Ground-state phase diagram of the Ising model on the square bilayer

The infinite square bilayer consists of the integer points (x, y, z) with z = 0 or 1, with metric R² = x² + y² + z². Each site has a spin σ = ±1, and H = Σ J σᵢσⱼ + Σ Y σᵢσⱼσₖσₗ, counting each pair once, with couplings labelled by symmetry class. Y acts on every image of the square (0,0,0), (1,0,0), (0,0,1), (1,0,1) (1 per site).

class | R² | example | pairs per site
1 | 1 | (0,0,0) to (1,0,0), Δz = 0 | 2
1′ | 1 | (0,0,0) to (0,0,1), Δz = ±1 | 1/2
2′ | 2 | (0,0,0) to (1,1,0), Δz = 0 | 2

Bound the ground-state energy per site, E₀, for all real J₁, J₁′, J₂′ and Y.

With spatial averages C = ⟨σᵢσⱼ⟩ and U = ⟨σᵢσⱼσₖσₗ⟩, the energy per site is E = 2J₁C₁ + (1/2)J₁′C₁′ + 2J₂′C₂′ + YU. An inequality that holds in every state of a small cluster can be averaged over all the cluster's symmetry images. That makes it a linear constraint on these moments in any configuration, periodic or not. Below, a, b, c, … are the values on a cluster's sites, in order, and brackets give the classes of their pairs.

On the right triangle a (0,0,0), b (1,0,0), c (0,1,0) [ab, ac in class 1; bc in 2′], ⟨(b+c−a)²⟩ = 3 − 4C₁ + 2C₂′ ≥ 1, as the sum is odd, so L₁ = 1 − 2C₁ + C₂′ ≥ 0.
On the sites of L₁, (a+b+c)² ≥ 1 gives L₂ = 1 + 2C₁ + C₂′ ≥ 0.
On the square a (0,0,0), b (1,0,0), c (0,0,1), d (1,0,1), add these lines, whose means follow the arrows:
  −(ab + cd) → −2C₁
  abcd → U
Over 2⁴ states the least sum is −1, so L₃ = 1 − 2C₁ + U ≥ 0.
On the sites of L₃, add:
  −(ac + bd) → −2C₁′
  abcd → U
Over 2⁴ states the least sum is −1, so L₄ = 1 − 2C₁′ + U ≥ 0.
On the sites of L₃, add:
  ac + bd → 2C₁′
  abcd → U
Over 2⁴ states the least sum is −1, so L₅ = 1 + 2C₁′ + U ≥ 0.
On the sites of L₃, add:
  ab + cd → 2C₁
  abcd → U
Over 2⁴ states the least sum is −1, so L₆ = 1 + 2C₁ + U ≥ 0.

These, with the obvious 1 − C₂′ ≥ 0 and 1 − U ≥ 0, enclose a polytope with 8 vertices. As E is linear, its least value at a vertex bounds E₀ from below.

vertex | k with Lₖ = 0 | C₁ | C₁′ | C₂′ | U | E
I | 1, 3, 4 | 1 | 1 | 1 | 1 | (4J₁ + J₁′ + 4J₂′ + 2Y)/2
II | 1, 3, 5 | 1 | −1 | 1 | 1 | (4J₁ − J₁′ + 4J₂′ + 2Y)/2
III | 1, 2, 4 | 0 | 1 | −1 | 1 | (J₁′ − 4J₂′ + 2Y)/2
IV | 3, 4, 5, 6 | 0 | 0 | 1 | −1 | 2J₂′ − Y
V | 1, 2, 5 | 0 | −1 | −1 | 1 | (2Y − J₁′ − 4J₂′)/2
VI | 2, 4, 6 | −1 | 1 | 1 | 1 | (J₁′ + 4J₂′ + 2Y − 4J₁)/2
VII | 2, 5, 6 | −1 | −1 | 1 | 1 | (4J₂′ + 2Y − 4J₁ − J₁′)/2
VIII | 1, 2, 3, 4, 5, 6 | 0 | 0 | −1 | −1 | −2J₂′ − Y

Periodic structures realize these:
I: σ = +1 everywhere.
II: σ = −1 only where z ≡ 0 mod 2 (2-site cell).
III: σ = −1 only where y ≡ 0 mod 2 (4-site cell).
IV: σ = +1 only at (0,0,1), with periods (1,1,0), (1,−1,0) (4-site cell).
V: σ = −1 only where y + z ≡ 0 mod 2 (4-site cell).
VI: σ = −1 only where x + y ≡ 0 mod 2 (4-site cell).
VII: σ = −1 only where x + y + z ≡ 0 mod 2 (4-site cell).
VIII: σ = −1 only at (0,0,0), (0,1,0), (0,0,1), (1,0,1), with periods (2,0,0), (0,2,0) (8-site cell).

As all 8 are realized, the bound is always exact. A realized vertex is a ground state wherever no adjacent vertex (in brackets) is lower, for example:
VI: J₁ ≥ 0 (I), J₁ ≥ 2J₂′ (III), 4J₁ ≥ J₁′ + 4Y (IV), J₁′ ≤ 0 (VII), 4J₁ ≥ J₁′ + 8J₂′ + 4Y (VIII).
VII: J₁ ≥ 0 (II), 4J₁ + J₁′ ≥ 4Y (IV), J₁ ≥ 2J₂′ (V), J₁′ ≥ 0 (VI), 4J₁ + J₁′ ≥ 8J₂′ + 4Y (VIII).
VIII: 4J₁ + J₁′ + 8J₂′ + 4Y ≥ 0 (I), 4J₁ + 8J₂′ + 4Y ≥ J₁′ (II), J₁′ + 4Y ≥ 0 (III), J₂′ ≥ 0 (IV), 4Y ≥ J₁′ (V), J₁′ + 8J₂′ + 4Y ≥ 4J₁ (VI), 8J₂′ + 4Y ≥ 4J₁ + J₁′ (VII).

The last table starts from the box in which each moment has its own range, and admits the Lₖ by cluster size. It counts the region's vertices and those that a structure realizes. The searches whose results were kept took 0.6 s.

inequalities | vertices | realized | relative volume
none | 16 | 4 | 4.80
up to 3 sites | 12 | 6 | 2.40
up to 4 sites | 8 | 8 | 1.00